Sturm sequences for two spins 5/2 in opposite fields

Two spins 5/2 with total Sᶻ = 0 have H = JS₁ᶻS₂ᶻ + b(S₁ᶻ − S₂ᶻ) + g(S₁⁺S₂⁻ + h.c.). Enclose the two lowest levels E₀ and E₁ for
  (a) J = 3, b = 2, g = 3
  (b) J = 2, b = −1, g = 1
  (c) J = 3, b = 2, g = 1
  (d) J = −1, b = 1, g = 2

Bounds are rounded outwards (lower ones down, upper ones up). Percentages come from the rounded numbers as printed, and are rounded up.

(a) In the states with S₁ᶻ = k − 5/2, for k = 0 to 5, H is tridiagonal, and the squared element from k to k + 1 is cₖ = g²(k + 1)²(5 − k)². The diagonal is d = (−28.75, −12.75, −2.75, 1.25, −0.75, −8.75), and c = (225, 576, 729, 576, 225). With √c ≤ (15, 24, 27, 24, 15), Gershgorin gives E₀ ≥ −53.75. Gaussian elimination writes H − E as a sum of squares, weighted by the pivots q₀ = d₀ − E and qₖ₊₁ = dₖ₊₁ − E − cₖ/qₖ. By Sylvester's law of inertia, as many are negative as there are levels below E. They are exact fractions, shown rounded:
E | pivots (rounded) | levels below E
−48 | 19.25, 23.56, 20.80, 14.21, 6.71, 5.71 | 0
−47.9 | 19.15, 23.40, 20.54, 13.65, 4.95, −6.28 | 1
−34.3 | 5.55, −18.99, 61.88, 23.77, 9.32, 1.40 | 1
−34.2 | 5.45, −19.83, 60.49, 23.40, 8.83, −0.02 | 2
So −48 < E₀ < −47.9 and −34.3 < E₁ < −34.2. E₁ − E₀ is 13.7 to within 0.8%.

(b) The diagonal is d = (−7.5, −1.5, 0.5, −1.5, −7.5, −17.5), and c = (25, 64, 81, 64, 25). With √c ≤ (5, 8, 9, 8, 5), Gershgorin gives E₀ ≥ −22.5.
E | pivots (rounded) | levels below E
−20.5 | 13.00, 17.08, 17.25, 14.30, 8.53, 0.07 | 0
−20.4 | 12.90, 16.96, 17.13, 14.17, 8.38, −0.08 | 1
−14.8 | 7.30, 9.88, 8.82, 4.12, −8.25, 0.33 | 1
−14.7 | 7.20, 9.73, 8.62, 3.80, −9.62, −0.20 | 2
So −20.5 < E₀ < −20.4 and −14.8 < E₁ < −14.7. E₁ − E₀ is 5.7 to within 1.8%.

(c) The diagonal is d = (−28.75, −12.75, −2.75, 1.25, −0.75, −8.75), and c = (25, 64, 81, 64, 25). With √c ≤ (5, 8, 9, 8, 5), Gershgorin gives E₀ ≥ −33.75.
E | pivots (rounded) | levels below E
−30.5 | 1.75, 3.46, 9.28, 23.02, 26.97, 20.82 | 0
−30.4 | 1.65, 2.50, 2.03, −8.16, 37.49, 20.98 | 1
−17.6 | −11.15, 7.09, 5.83, 4.95, 3.91, 2.46 | 1
−17.5 | −11.25, 6.97, 5.57, 4.21, 1.55, −7.41 | 2
So −30.5 < E₀ < −30.4 and −17.6 < E₁ < −17.5. E₁ − E₀ is 12.9 to within 0.8%.

(d) The diagonal is d = (1.25, −0.75, −0.75, 1.25, 5.25, 11.25), and c = (100, 256, 324, 256, 100). With √c ≤ (10, 16, 18, 16, 10), Gershgorin gives E₀ ≥ −34.75.
E | pivots (rounded) | levels below E
−27.6 | 28.85, 23.38, 15.90, 8.48, 2.65, 1.05 | 0
−27.5 | 28.75, 23.27, 15.75, 8.18, 1.45, −30.39 | 1
−12.2 | 13.45, 4.02, −52.31, 19.64, 4.42, 0.81 | 1
−12.1 | 13.35, 3.86, −54.98, 19.24, 4.05, −1.36 | 2
So −27.6 < E₀ < −27.5 and −12.2 < E₁ < −12.1. E₁ − E₀ is 15.4 to within 0.7%.